# A lower bound from separate bonds, with squares for the couplings between them: one C–N π bond and one C–O σ bond of the anion [N-]=C=CO

The anion C₂H₂NO⁻ (SMILES [N-]=C=CO, with its heavy atoms numbered from the left). Bond lengths in Å: N–C2 1.18; C3–O 1.48. We keep 4 electrons in 4 atom-centred combinations of RHF/cc-pVDZ orbitals, and freeze the other 26. They are 1 = p(N), 2 = p(C2), 3 = sp(C3→O), 4 = sp(O→C3). Only the Coulomb integrals (pp|qq) are kept, and the mean field of the others is included in h.

H = Σ h_pq E_pq + ½ Σ (pq|rs) (E_pq E_rs − δ_qr E_ps), where E_pq = a†_p↑ a_q↑ + a†_p↓ a_q↓. It is defined by these rounded integrals, in units of 10 millihartree, with h_pq = h_qp and (pq|rs) = (qp|rs) = (rs|pq). Any others are zero.
h11 = −93, h22 = −104, h33 = −118, h44 = −158, h12 = −20, h13 = −3, h23 = 14, h24 = −2, h34 = −41
(11|11) = 73, (11|22) = 38, (11|33) = 20, (11|44) = 16, (22|22) = 63, (22|33) = 32, (22|44) = 23, (33|33) = 77, (33|44) = 51, (44|44) = 100

Proved bounds are rounded outwards, the gaps between them come from the printed numbers, and a number after “at most” is rounded up. Means, estimates and other approximate numbers below are rounded one at a time, so a list of them can miss its exact total in the last digit, and one that shows as zero may just be small. The bounds and gains that are used to compare choices come from unrounded coefficients, so a proof with rounded ones can differ from them. Choices that are combined are tuned again together, so their gains do not simply add.

The aim is to bound the lowest energy E of 4 electrons from below, while solving nothing larger than two orbitals. Write E12 for E_pq with p = 1 and q = 2, n1 = E11, T12 = E12 + E21, d1 = n1 (n1 − 1)/2 for double occupation, and |X|² = X†X.

## Choosing the fragments

Keep together pairs of orbitals that form bonds in the Hartree–Fock state, and give each fragment the number of electrons that it has there, rounded:
A: orbitals 1 and 2, joined by h12 = −20, with two electrons
B: orbitals 3 and 4, joined by h34 = −41, with two electrons
Solving each bond in the mean field of the rest gives occupations near m = (1, 1, 0.7, 1.3). The potential that these put on each orbital from the other fragments is (34.8, 52.3, 52, 39). Measure each fragment's excess of electrons Q, and each bond's dipole D, from them:
QA = n1 + n2 − 2, QB = n3 + n4 − 2
DA = (n1 − n2)/2, DB = (n3 − n4)/2 + 0.3

Then, with the mean field's double counting as the constant,
H = −87.1 + HA + HB + W − 3 T13 + 14 T23 − 2 T24
HA = −58.2 n1 − 51.7 n2 + 73 d1 + 63 d2 + 38 n1 n2 − 20 T12
HB = −66 n3 − 119 n4 + 77 d3 + 100 d4 + 51 n3 n4 − 41 T34
W = 22.75 QA QB + 6.5 QA DB − 9.5 QB DA − 5 DA DB

## A trial state

Each bond's lowest singlet comes from a 3 × 3 matrix. With the electrons created in the order of their orbitals, up before down, the fragments' states are close to
φA = 36|20⟩ + 50|↑↓⟩ − 50|↓↑⟩ + 34|02⟩, with ⟨HA⟩ ≈ −99.63 and ⟨DA²⟩ ≈ 0.33
φB = 23|20⟩ + 41|↑↓⟩ − 41|↓↑⟩ + 50|02⟩, with ⟨HB⟩ ≈ −205.83 and ⟨DB²⟩ ≈ 0.38
From the unrounded means, their product Φ has an energy of about −392.56. Mixing in a little of what the couplings do to it, in amounts that are tuned numerically with the whole of H, gives
ψ = (1 + 0.04 DA DB + 0.04 E13 − 0.07 E23 − 0.02 E24 − 0.11 E32 + 0.07 E42) Φ
and summing exactly over its determinants shows that E ≤ −394.59.

## A first bound

Each T lies between −2 and 2, so the hops between fragments contribute at least −38. W has only cross terms, and since 2xy ≥ −x² − y², it becomes a sum of squares once enough of each Q² and D² is added. What is added is subtracted from that fragment's Hamiltonian. The amounts are tuned numerically. A Q² costs nothing so long as the fragment still prefers its own number of electrons, but a D² costs its mean value, so the tuning keeps those small.

Completing squares exactly, with the last Q eliminated, confirms that
W + 30.2 QA² + 48.7 QB² + 3.4 DA² + 2.9 DB² ≥ 0.
Subtract from each fragment's Hamiltonian all the terms that were added for it to complete squares, and also μQ, with μ = 11, which changes nothing as the Q add up to zero. Its lowest levels with each number of electrons, rounded down, are then these.

| fragment | 0 | 1 | 2 | 3 | 4 |
| --- | --- | --- | --- | --- | --- |
| A | −98.80 | −95.27 | −100.77 | −82.98 | −74.60 |
| B | −173.07 | −179.54 | −206.93 | −191.06 | −206.07 |

Adding the lowest of each gives E ≥ −87.1 − 38 − 100.77 − 206.93 = −432.8.

The lower bound is at most 38.21 below the upper bound. Evaluating each nonnegative part in ψ shows where that slack lies.

| part | slack |
| --- | --- |
| the bound on the hops | 34.15 |
| the quadratic form | 3.37 |
| fragment A, above its lowest level | 0.24 |
| fragment B, above its lowest level | 0.45 |

## What to improve

The couplings lower the energy from Φ to ψ by only about 2.03, as they act at second order, while this bound pays for them at first order. The cure is to use squares whose large part gives zero on Φ.

For the hops, it may help to use each bond's bonding and antibonding orbitals, which are nearly full and nearly empty unless the bond is stretched. Name them after the bond, with a star for antibonding. Before normalizing, simple ones are
A = (1, 1) and A* = (1, −1) on orbitals 1 and 2, with ⟨nA*⟩ ≈ 0.06 in φA
B = (3, 4) and B* = (4, −3) on orbitals 3 and 4, with ⟨nB*⟩ ≈ 0.01 in φB
Between the normalized orbitals, the hops are
(25/√50) T(A, B) + (50/√50) T(A, B*) − (43/√50) T(A*, B) − (74/√50) T(A*, B*)

With the best coefficients, better squares would gain this much (computed, not proved).

| better squares for | gain |
| --- | --- |
| the hops as they stand | 21.95 |
| the hops in terms of bonding and antibonding orbitals | 30.97 |
| the dipoles | 2.03 |

Combined with the dipoles, the two ways of treating the hops would gain about 26.64 and 33.98 in all, when tuned together. Treat the hops in terms of bonding and antibonding orbitals and the dipoles.

Besides rounding, two things can make a proof fall short: its tuning leaves safety margins, and it doesn't split a coupling between two fragments if either unrounded part would be under a fifth of it.

## Squares for the hops that Pauli's principle blocks

A hop τ T between two nearly full orbitals p and q can hardly act. Summing over spin, |α a_p† − τ a_q†|²/α = τ T_pq + α (2 − n_p) + (τ²/α)(2 − n_q), in which both new terms nearly vanish on Φ. Between two nearly empty orbitals, use |α a_p + τ a_q|²/α in the same way. With α tuned, and rounding up,
(25/√50) T(A, B) + 1.94(2 − nA) + 6.47(2 − nB) ≥ 0
−(74/√50) T(A*, B*) + 7.46 nA* + 14.7 nB* ≥ 0

## Squares for the charge transfer

Let [Q > 0] and [Q < 0] project on too many and too few electrons in the fragment of orbital p. Removing an electron from p either starts from Q > 0 or ends at Q < 0, so, summing over spin,
|α a_p [Q > 0] + τ a_q|²/α + |α′ a_p† [Q < 0] − τ a_q†|²/α′ = τ T_pq + α n_p [Q > 0] + (τ²/α) n_q + α′ (2 − n_p) [Q < 0] + (τ²/α′)(2 − n_q).
The terms with α and α′ act only on ionized fragments, whose levels have room to come down. A hop's coefficient can be split into a part τ for each of its ends, to use the room in both fragments. With tuned values, and rounding up,
(25/√50) T(A, B*) + 5.97 nA [QA > 0] + 2.1 nB* + 19(2 − nA) [QA < 0] + 0.66(2 − nB*) ≥ 0
(25/√50) T(A, B*) + 20 nB* [QB > 0] + 0.63 nA + 7.58(2 − nB*) [QB < 0] + 1.65(2 − nA) ≥ 0
−(27/√50) T(A*, B) + 27 nA* [QA > 0] + 0.54 nB + 3.14(2 − nA*) [QA < 0] + 4.65(2 − nB) ≥ 0
−(16/√50) T(A*, B) + 2.96 nB [QB > 0] + 1.73 nA* + 19(2 − nB) [QB < 0] + 0.27(2 − nA*) ≥ 0

## Squares for the dispersion

Give half of each product of two dipoles to each of its bonds. The terms of W with a dipole are then Σ D V, where the fields are
VA = −9.5 QB − 2.5 DB
VB = 6.5 QA − 2.5 DA
D doesn't vanish on a bond's state φ, but the anti-Hermitian current E_pq − E_qp excites φ in nearly the same way. So R = D + y (E_pq − E_qp) nearly annihilates it, when y minimizes the length of Rφ:
RA = DA − 0.35(E12 − E21), with ⟨|RA|²⟩ ≈ 0.000 in φA
RB = DB − 0.4(E34 − E43), with ⟨|RB|²⟩ ≈ 0.003 in φB
The current drops out of the cross term of the square w |R + V/2w|² = w |R|² + D V + V²/4w, because it commutes with V. That replaces D V by −V²/4w, a polarization energy, and subtracts w |R|² from the bond's Hamiltonian. So w can grow until that brings one of the bond's other levels down to φ. Tuning all the coefficients together gives w = 11 for A and w = 12.9 for B. What is left of W is its terms with two Q, which we call W′.

## The improved bound

Completing squares exactly, with the last Q eliminated, confirms that
W′ − VA²/44 − VB²/51.6 + 1.9 QA² + 25.5 QB² + 0.3 DA² + 0.5 DB² ≥ 0.
Subtract from each fragment's Hamiltonian all the terms that were added for it to complete squares, and also μQ, with μ = 7, which changes nothing as the Q add up to zero. Its lowest levels with each number of electrons, rounded down, are then these.

| fragment | 0 | 1 | 2 | 3 | 4 |
| --- | --- | --- | --- | --- | --- |
| A | −45.60 | −101.91 | −102.66 | −101.82 | −38.98 |
| B | −165.93 | −208.35 | −209.20 | −208.07 | −186.81 |

Adding the lowest of each gives E ≥ −87.1 − 102.66 − 209.2 = −398.96.

The lower bound is at most 4.37 below the upper bound. Evaluating each nonnegative part in ψ shows where that slack lies.

| part | slack |
| --- | --- |
| the squares for T(A, B) | 0.25 |
| the squares for T(A, B*) | 1.07 |
| the squares for T(A*, B) | 0.96 |
| the squares for T(A*, B*) | 0.89 |
| the square with RA | 0.06 |
| the square with RB | 0.07 |
| the quadratic form | 0.23 |
| fragment A, above its lowest level | 0.44 |
| fragment B, above its lowest level | 0.39 |
| rounding of the total and of the rows above | 0.01 |

## Result

So −398.96 ≤ E ≤ −394.59 is proved for this Hamiltonian. The window is 4.37 wide (about 44 millihartree). Diagonalizing in floating point gives E ≈ −394.70, which isn't part of the proof.

# The same method for 6 electrons in 5 orbitals of dimethyl peroxide with its O2–O3–C4 angle at 85°

Dimethyl peroxide (C₂H₆O₂, SMILES COOC, with its heavy atoms numbered from the left), with its O2–O3–C4 angle set to 85°. Bond lengths in Å: O2–O3 1.42; O3–C4 1.40. We keep 6 electrons in 5 atom-centred combinations of RHF/cc-pVDZ orbitals, and freeze the other 28. They are 1 = sp(O3→C4), 2 = sp(C4→O3), 3 = sp(O2→O3), 4 = sp(O3→O2), 5 = p(O3). Only the Coulomb integrals (pp|qq) and the larger exchange integrals (pq|pq) are kept, and the mean field of the others is included in h.

H = Σ h_pq E_pq + ½ Σ (pq|rs) (E_pq E_rs − δ_qr E_ps), where E_pq = a†_p↑ a_q↑ + a†_p↓ a_q↓. It is defined by these rounded integrals, in units of 5 millihartree, with h_pq = h_qp and (pq|rs) = (qp|rs) = (rs|pq). Any others are zero.
h11 = −834, h22 = −503, h33 = −554, h44 = −792, h55 = −741, h12 = −92, h13 = −23, h14 = −22, h23 = −17, h24 = −18, h34 = −72
(11|11) = 210, (11|22) = 106, (11|33) = 81, (11|44) = 164, (11|55) = 156, (22|22) = 152, (22|33) = 64, (22|44) = 84, (22|55) = 84, (33|33) = 189, (33|44) = 98, (33|55) = 79, (44|44) = 186, (44|55) = 150, (55|55) = 157
(14|14) = 15, (15|15) = 15, (45|45) = 11

The aim is to bound the lowest energy E of 6 electrons from below, while solving nothing larger than two orbitals.

An exchange integral K = (pq|pq) contributes −½ K n_p n_q − 2K S_p·S_q + K P_pq to H, where S_p is the spin in orbital p and P_pq = (E_pq² + E_qp²)/2 moves a pair. Between fragments, count its first term as part of the Coulomb repulsion.

## Choosing the fragments

Keep together pairs of orbitals that form bonds in the Hartree–Fock state, and give each fragment the number of electrons that it has there, rounded:
A: orbitals 1 and 2, joined by h12 = −92, with two electrons
B: orbitals 3 and 4, joined by h34 = −72, with two electrons
C: orbital 5, with two electrons
Solving each bond in the mean field of the rest gives occupations near m = (1.3, 0.7, 1, 1, 2). The potential that these put on each orbital from the other fragments is (534.5, 316, 308.1, 551.25, 475.35). Measure each fragment's excess of electrons Q, and each bond's dipole D, from them:
QA = n1 + n2 − 2, QB = n3 + n4 − 2, QC = n5 − 2
DA = (n1 − n2)/2 − 0.3, DB = (n3 − n4)/2

Then, with the mean field's double counting as the constant,
H = −1363.05 + HA + HB + HC + W − 23 T13 − 22 T14 − 17 T23 − 18 T24 − 30 S1·S4 + 15 P14 − 30 S1·S5 + 15 P15 − 22 S4·S5 + 11 P45
HA = −299.5 n1 − 187 n2 + 210 d1 + 152 d2 + 106 n1 n2 − 92 T12
HB = −245.9 n3 − 240.75 n4 + 189 d3 + 186 d4 + 98 n3 n4 − 72 T34
HC = −265.65 n5 + 157 d5
W = 96.375 QA QB + 116.25 QA QC − 47.75 QA DB + 111.75 QB QC + 44.75 QB DA + 64.5 QC DA − 65.5 QC DB − 55.5 DA DB

## A trial state

Each bond's lowest singlet comes from a 3 × 3 matrix. With the electrons created in the order of their orbitals, up before down, the fragments' states are close to
φA = 50|20⟩ + 42|↑↓⟩ − 42|↓↑⟩ + 24|02⟩, with ⟨HA⟩ ≈ −543.08 and ⟨DA²⟩ ≈ 0.38
φB = 37|20⟩ + 50|↑↓⟩ − 50|↓↑⟩ + 36|02⟩, with ⟨HB⟩ ≈ −494.71 and ⟨DB²⟩ ≈ 0.35
φC = |2⟩, with ⟨HC⟩ ≈ −374.30
From the unrounded means, their product Φ has an energy of about −2775.14. Mixing in a little of what the couplings do to it, in amounts that are tuned numerically with the whole of H, gives
ψ = (1 + 0.12 DA DB + 0.04 E13 + 0.02 E14 + 0.02 E23 + 0.04 E24 + 0.06 E31 + 0.03 E32 + 0.05 E41 + 0.05 E42) Φ
and summing exactly over its determinants shows that E ≤ −2776.38.

## A first bound

Each T lies between −2 and 2, so the hops between fragments contribute at least −160. Each P_pq − 2 S_p·S_q is at least −1, as its two parts act on different occupations, so the exchange contributes at least −41.

Completing squares exactly, with the last Q eliminated, confirms that
W + 112 QA² + 100.8 QB² + 56.3 QC² + 35.4 DA² + 38.6 DB² ≥ 0.
Subtract from each fragment's Hamiltonian all the terms that were added for it to complete squares, and also μQ, with μ = −51, which changes nothing as the Q add up to zero. Its lowest levels with each number of electrons, rounded down, are then these.

| fragment | 0 | 1 | 2 | 3 | 4 |
| --- | --- | --- | --- | --- | --- |
| A | −553.19 | −520.99 | −557.29 | −503.28 | −536.19 |
| B | −505.20 | −476.83 | −509.47 | −477.94 | −507.50 |
| C | −327.20 | −372.95 | −374.30 | none | none |

Adding the lowest of each gives E ≥ −1363.05 − 160 − 41 − 557.29 − 509.47 − 374.3 = −3005.11.

The lower bound is at most 228.73 below the upper bound.

| part | slack |
| --- | --- |
| the bound on the hops | 159.51 |
| the bound on the exchange | 41.00 |
| the quadratic form | 25.30 |
| fragment A, above its lowest level | 1.16 |
| fragment B, above its lowest level | 1.75 |
| fragment C, above its lowest level | 0.00 |
| rounding of the total and of the rows above | 0.01 |

## What to improve

The couplings lower the energy from Φ to ψ by only about 1.24, as they act at second order, while this bound pays for them at first order.

For the hops, it may help to use each bond's bonding and antibonding orbitals, which are nearly full and nearly empty unless the bond is stretched. Before normalizing, simple ones are
A = (4, 3) and A* = (3, −4) on orbitals 1 and 2, with ⟨nA*⟩ ≈ 0.01 in φA
B = (1, 1) and B* = (1, −1) on orbitals 3 and 4, with ⟨nB*⟩ ≈ 0.05 in φB
Between the normalized orbitals, the hops are
−(285/√50) T(A, B) − (1/√50) T(A, B*) + (5/√50) T(A*, B) − (7/√50) T(A*, B*)

With the best coefficients, better squares would gain this much (computed, not proved).

| better squares for | gain |
| --- | --- |
| the hops as they stand | 25.32 |
| the hops in terms of bonding and antibonding orbitals | 157.18 |
| the exchange | 34.72 |
| the dipoles | 26.80 |

Combined with the exchange and the dipoles, the two ways of treating the hops would gain about 61.64 and 218.51 in all, when tuned together. Treat the hops in terms of bonding and antibonding orbitals, the exchange and the dipoles.

## Squares for the hops that Pauli's principle blocks

With α tuned, and rounding up,
−(285/√50) T(A, B) + 49.4(2 − nA) + 32.89(2 − nB) ≥ 0
−(7/√50) T(A*, B*) + 1.2 nA* + 0.82 nB* ≥ 0

## Squares for the charge transfer

With tuned values, and rounding up,
−(1/√50) T(A, B*) + 0.25 nA [QA > 0] + 0.08 nB* + 3.7(2 − nA) [QA < 0] + 0.01(2 − nB*) ≥ 0
(5/√50) T(A*, B) + 0.9 nB [QB > 0] + 0.56 nA* + 55(2 − nB) [QB < 0] + 0.01(2 − nA*) ≥ 0

## Squares for the exchange

The spin S_p of one orbital in a bond turns the bond's singlet into its triplet. So does the anti-Hermitian spin current S_pq − S_qp, where S_pq = ½ a_p† σ a_q with σ the Pauli matrices. A combination Y of the two annihilates the singlet if, apart from its sign, the current's coefficient is the covalent amplitude divided by the sum of the ionic ones. Rounding that gives
Y1 = S1 − 0.57(S12 − S21)
Y4 = S4 + 0.68(S34 − S43)

The spin of a filled or empty orbital gives zero on Φ as it is, so there Y_p = S_p. For a spin S_r in another fragment, summing over components, |α Y_p + ½ τ S_r|²/α = τ S_p·S_r + α |Y_p|² + (τ²/4α) S_r², and α can grow until an excited level of p's fragment comes down to its ground state. With tuned values, and rounding up,
−21 S1·S4 + 44|Y1|² + 2.51 S4² ≥ 0
−9 S1·S4 + 16|Y4|² + 1.27 S1² ≥ 0
−30 S1·S5 + 8.97|Y1|² + 25.1 S5² ≥ 0
−22 S4·S5 + 6.15|Y4|² + 19.7 S5² ≥ 0

Removing a pair from orbital p, with b_p = a_p↓ a_p↑, either starts from Q > 0 in its fragment or ends at Q < −1. With brackets for the projectors on these, and e_p = 1 − n_p + d_p for an empty orbital, the squares |α b_p [Q > 0] + τ b_q|²/α + |α′ b_p† [Q < −1] + τ b_q†|²/α′ give, after rounding up,
15 P14 + 43.8 d1 [QA > 0] + 5.14 d4 + 174 e1 [QA < −1] + 1.3 e4 ≥ 0
15 P15 + 27 e5 [QC < −1] + 8.34 e1 ≥ 0
11 P45 + 32.4 e5 [QC < −1] + 3.74 e4 ≥ 0

## Squares for the dispersion

The terms of W with a dipole are then Σ D V, where the fields are
VA = 44.75 QB + 64.5 QC − 27.75 DB
VB = −47.75 QA − 65.5 QC − 27.75 DA
D doesn't vanish on a bond's state φ, but the anti-Hermitian current E_pq − E_qp excites φ in nearly the same way. So R = D + y (E_pq − E_qp) nearly annihilates it, when y minimizes the length of Rφ:
RA = DA − 0.4(E12 − E21), with ⟨|RA|²⟩ ≈ 0.003 in φA
RB = DB − 0.36(E34 − E43), with ⟨|RB|²⟩ ≈ 0.000 in φB
Tuning all the coefficients together gives w = 73.7 for A and w = 90 for B.

## The improved bound

Completing squares exactly, with the last Q eliminated, confirms that
W′ − VA²/294.8 − VB²/360 + 65.8 QA² + 58.1 QB² + 81.7 QC² + 4.1 DA² + 5.1 DB² ≥ 0.
Subtract from each fragment's Hamiltonian all the terms that were added for it to complete squares, and also μQ, with μ = 8, which changes nothing as the Q add up to zero. Its lowest levels with each number of electrons, rounded down, are then these.

| fragment | 0 | 1 | 2 | 3 | 4 |
| --- | --- | --- | --- | --- | --- |
| A | −542.77 | −500.82 | −547.72 | −547.20 | −521.03 |
| B | −397.24 | −497.23 | −501.63 | −500.84 | −463.44 |
| C | −370.20 | −372.95 | −374.30 | none | none |

Adding the lowest of each gives E ≥ −1363.05 − 547.72 − 501.63 − 374.3 = −2786.7.

The lower bound is at most 10.32 below the upper bound.

| part | slack |
| --- | --- |
| the squares for T(A, B) | 2.03 |
| the squares for T(A, B*) | 0.03 |
| the squares for T(A*, B) | 0.02 |
| the squares for T(A*, B*) | 0.06 |
| the squares for S1·S4 | 1.77 |
| the squares for P14 | 1.11 |
| the squares for S1·S5 | 0.00 |
| the squares for P15 | 0.73 |
| the squares for S4·S5 | 0.00 |
| the squares for P45 | 0.67 |
| the square with RA | 0.46 |
| the square with RB | 0.24 |
| the quadratic form | 1.63 |
| fragment A, above its lowest level | 0.99 |
| fragment B, above its lowest level | 0.57 |
| fragment C, above its lowest level | 0.00 |
| rounding of the total and of the rows above | 0.01 |

## Result

So −2786.70 ≤ E ≤ −2776.38 is proved for this Hamiltonian. The window is 10.32 wide (about 52 millihartree). Diagonalizing in floating point gives E ≈ −2776.94, which isn't part of the proof.